Band bottom of a hexagonal array of antidots with space group P3̄

A particle in the infinite continuum has H = −∇²/(4π²) + V. The cell is spanned by two unit vectors 120° apart and a perpendicular one of length 0.8. With centres in fractional coordinates, V = 2 in balls of radius 0.16 centred at (0.1, 2/3, 0.7), (1/3, 13/30, 0.7), (13/30, 0.1, 0.3), (17/30, 0.9, 0.7), (2/3, 17/30, 0.3) and (0.9, 1/3, 0.3); and V = 0 elsewhere. Bound its least energy E₀.

Bounds are rounded outwards (lower ones down, upper ones up), and each term in a sum's upper bound is rounded up. Percentage widths come from the printed numbers.

The balls fill f = 6×(4π/3)×0.16³/(0.8×√3/2) ≈ 0.148586 of the cell. So ⟨V⟩ ≈ 0.29717, its variance is σ² ≈ 0.5060, and 0 ≤ E₀ ≤ 0.2972. Wave vectors are listed in the reciprocal basis, so exp(2πi G·r) is periodic for integers G = (h, j, l), and |G|² = (4/3)[h² + hj + j² + 1.171875l²]. The ground state is periodic, and every wave but the constant has kinetic energy t = |G|² ≥ 4/3. Temple's bound is ⟨V⟩ − σ²/(4/3 − ⟨V⟩) ≥ −0.192, no better than min V. Capping all those t at 4/3 lowers H to 4/3 + V minus 4/3 times the projector on the constant. So E is a lower bound if 4/3 + V − E is positive, with harmonic mean at least 4/3. At E = 0.1234 that mean is 1/(0.148586/(4/3 + 1.8766) + 0.851414/(4/3 − 0.1234)) ≈ 1.33338.

The Fourier coefficients are V(G) = V f F S, where F = 3(sin x − x cos x)/x³ at x = 2π|G| × radius, and S is the mean of exp(−2πi G·r) over the centres. Let w sum |V(G)|² over a set of equivalent G, so that by Parseval the w total σ². Off the constant, H ≥ t, so by the Schur complement any E below 4/3 with Σ w/(t − E) ≤ ⟨V⟩ − E is a lower bound. Try E = 0.1785, with F and w calculated from unrounded values:

G | count | t | x | F | S | w | w/(t − 0.1785) ≤
(1, 0, 0) | 6 | 4/3 | 1.16 | 0.872 | −0.202 | 0.016344 | 0.01416
(0, 0, 1) | 2 | 1.5625 | 1.26 | 0.851 | −0.309 | 0.0122 | 0.00882
(1, 0, 1) | 6 | 139/48 | 1.71 | 0.736 | 0.394 | 0.04464 | 0.01643
(0, 1, 1) | 6 | 139/48 | 1.71 | 0.736 | −0.270 | 0.02089 | 0.00769
(1, 1, 0) | 6 | 4 | 2.01 | 0.650 | −0.256 | 0.0147 | 0.00385
(2, 0, 0) | 6 | 16/3 | 2.32 | 0.555 | 0.159 | 0.00415 | 0.00081
(2, −1, 1) | 6 | 5.5625 | 2.37 | 0.540 | 0.644 | 0.06398 | 0.01189
(1, 1, 1) | 6 | 5.5625 | 2.37 | 0.540 | −0.485 | 0.03636 | 0.00676

The remaining 0.29274, or 58% of σ², has t ≥ 6.25 and adds at most 0.04822. The total, 0.11863, is under ⟨V⟩ − E ≥ 0.11867, so E₀ ≥ 0.1785, which beats 0.1234.

Now keep all waves below t = Λ, and write [g] for a function's matrix in them. Schur's bound subtracts ([V²] − [V]²)/(Λ − E) from [V]. Capping the kinetic energy at Λ replaces [V] by [1/(Λ + V − E)]⁻¹ − Λ + E, since a positive g is at least [1/g]⁻¹. Either way, E is a lower bound if t plus that matrix has no eigenvalue below E.

waves | Λ | Ritz (upper) | Schur | capped | width/(⟨V⟩ − E₀) | time
1 | 4/3 | 0.30 | −0.07 | 0.12 | 260% | 2 ms
21 | 4 | 0.258 | 0.170 | 0.195 | 91% | 3 ms
47 | 6.90 | 0.238 | 0.210 | 0.214 | 35% | 5 ms
149 | 14.1 | 0.2293 | 0.2222 | 0.2227 | 9.5% | 22 ms
393 | 26.9 | 0.2288 | 0.2254 | 0.2256 | 4.6% | 0.2 s
977 | 148/3 | 0.2279 | 0.2267 | 0.2267 | 1.7% | 2.3 s

So 0.2267 ≤ E₀ ≤ 0.2279. The table's percentages take ⟨V⟩ − E₀ as 0.06927. From 149 waves on, the width falls about as Λ^−1.4. The Ritz state has kinetic energy 0.055, and 8.6% of its weight in the balls, which fill 15%.

Second-order perturbation theory has Σw/t ≈ 0.01226 + 0.00781 + 0.01542 + 0.00721 + 0.00368 + 0.00078 + 0.01150 + 0.00654, plus at most 0.04684. Its energy, in [0.1851, 0.2320], isn't placed on either side of E₀ by these bounds.

At other strengths:

V scaled by | ⟨V⟩ | capped, one wave | E₀ from 393 waves
−1 | −0.2972 | −1.0457 | [−0.4080, −0.4015]
0.25 | 0.0743 | 0.0557 | [0.06903, 0.06929]
1 | 0.2972 | 0.1234 | [0.2256, 0.2288]
4 | 1.1887 | 0.1730 | [0.505, 0.528]